Lowest level of a bridge between two quantum wells with 200 meV barriers

In this cross-section the outer rectangles reach to infinity. The inner columns are 4, 3 and 8 nm wide, and the inner row is 5 nm high.

  1   [2]   3   [4]   5
  6   [7]  [8]  [9]  10
 11  [12]  13  [14]  15

Brackets mark the well material, with V = 0 and effective mass m = 0.2. Elsewhere V = 200 meV and m = 0.22. Bound the lowest level E of −∇·c∇ + V in the plane, where c = (38.1/m) meV·nm², and its binding energy below the continuum of the quantum wells. Then bound the probabilities of some well-occupied rectangles.

Bounds, including those on the binding energy and probabilities, are rounded outwards (lower ones down, upper ones up). Gaps, binding energies and the probabilities' ranges come from the printed bounds.

In meV and nm, c = 190.5 in the well and 173.2 outside. Motion along any one column or row costs at least that line's one-dimensional lowest level ε.

line | well widths | ε ≥
column 1, 6, 11 | no well | 200
column 2, 7, 12 | unbounded | 0
column 3, 8, 13 | 5 nm | 37.2
column 4, 9, 14 | unbounded | 0
column 5, 10, 15 | no well | 200
row 1, 2, 3, 4, 5 | 4 nm and 8 nm | 18.5
row 6, 7, 8, 9, 10 | 15 nm | 6.4
row 11, 12, 13, 14, 15 | 4 nm and 8 nm | 18.5

The outermost lines put the continuum's edge between 18.5121 and 18.5122. With ε as the potential along the other axis, and the smaller c throughout, the adiabatic bound is E ≥ 12.8 by columns and 15.0 by rows. Hard walls around an 8 nm strip give E ≤ 190.5×π²/64 ≤ 29.4, too high to show binding.

Hersch's method gives each shared border its own number p, and adds p∫ψ² over that border to the energy on one side and −p∫ψ² on the other, which changes nothing in total. Each rectangle then separates into intervals with these Robin coefficients at their ends (c∂ψ/∂n + pψ = 0), and E is at least the lowest rectangle's level. The table gives each interval's two coefficients and its ground state, with rounded constants and coordinates measured within the rectangle, and adds up the exact levels, each rounded down.

rectangle | x ends: ground state | y ends: ground state | level ≥
1 | (open, −176): exp(1.02x) | (−26, open): exp(−0.150y) | 200 − 178.9 − 4.0 = 17.1
2 | (176, 70): sin(0.450x + 0.45) | (−64, open): exp(−0.336y) | 38.6 − 21.6 = 17.0
3 | (−70, −152): cosh(0.899x − 0.48) | (−84, open): exp(−0.485y) | 200 − 140.0 − 40.8 = 19.2
4 | (152, 176): sin(0.307(8−x) + 0.32) | (−14, open): exp(−0.0735y) | 17.9 − 1.1 = 16.8
5 | (−176, open): exp(−1.02x) | (−8, open): exp(−0.0462y) | 200 − 178.9 − 0.4 = 20.7
6 | (open, −182): exp(1.05x) | (26, 26): cos(0.231y − 0.58) | 200 − 191.3 + 9.2 = 17.9
7 | (182, −42): sinh(0.117x + 0.12) | (64, 64): cos(0.322y − 0.81) | −2.7 + 19.8 = 17.1
8 | (42, −38): sinh(0.190x + 1.3) | (84, 84): cos(0.356y − 0.89) | −7.0 + 24.1 = 17.1
9 | (38, 178): sin(0.248(8−x) + 0.26) | (14, 14): cos(0.166y − 0.42) | 11.7 + 5.2 = 16.9
10 | (−178, open): exp(−1.03x) | (8, 8): cos(0.133y − 0.33) | 200 − 183.0 + 3.0 = 20.0
11 | (open, −176): exp(1.02x) | (open, −26): exp(0.150y) | 200 − 178.9 − 4.0 = 17.1
12 | (176, 70): sin(0.450x + 0.45) | (open, −64): exp(0.336y) | 38.6 − 21.6 = 17.0
13 | (−70, −152): cosh(0.899x − 0.48) | (open, −84): exp(0.485y) | 200 − 140.0 − 40.8 = 19.2
14 | (152, 176): sin(0.307(8−x) + 0.32) | (open, −14): exp(0.0735y) | 17.9 − 1.1 = 16.8
15 | (−176, open): exp(−1.02x) | (open, −8): exp(0.0462y) | 200 − 178.9 − 0.4 = 20.7

Hence E ≥ 16.8, set by rectangles 4 and 14. Subdividing tightens this. Each row below uses the optimal p on its grid for the lower bound, and Rayleigh–Ritz with piecewise biquadratic functions for the upper one. Those end in exponential tails.

parts per inner side | per open side | numbers p | lower | upper | gap/binding | time
1 | 1 | 22 | 17.01 | 18.30 | 138% | 10 ms
2 | 2 | 104 | 17.40 | 17.70 | 32% | 20 ms
4 | 4 | 448 | 17.521 | 17.585 | 6.8% | 60 ms
8 | 8 | 1856 | 17.559 | 17.575 | 1.7% | 0.3 s
16 | 17 | 8068 | 17.5701 | 17.5740 | 0.42% | 1.5 s

It binds by 0.9381 to 0.9421 meV (the table divides by the first), where the adiabatic bound allows 3.6 and the certificate 1.8.

Add a potential ±v where the ground state has probability P. As a trial state it gives E(±v) ≤ E ± vP, so with E ≤ 17.5740, Hersch's lower bounds on E(+v) and E(−v) confine P.

place | v | E(+v) ≥ | E(−v) ≥ | proved range of P | best trial state
4 | 0.5 | 17.7133 | 17.3744 | 27.8% to 40.0% | 33.7%
9 | 0.5 | 17.6875 | 17.4241 | 22.7% to 30.0% | 26.2%
8 | 2 | 17.6219 | 17.4912 | 2.3% to 4.2% | 3.2%
the barrier | 5 | 17.6544 | 17.4613 | 1.6% to 2.3% | 1.9%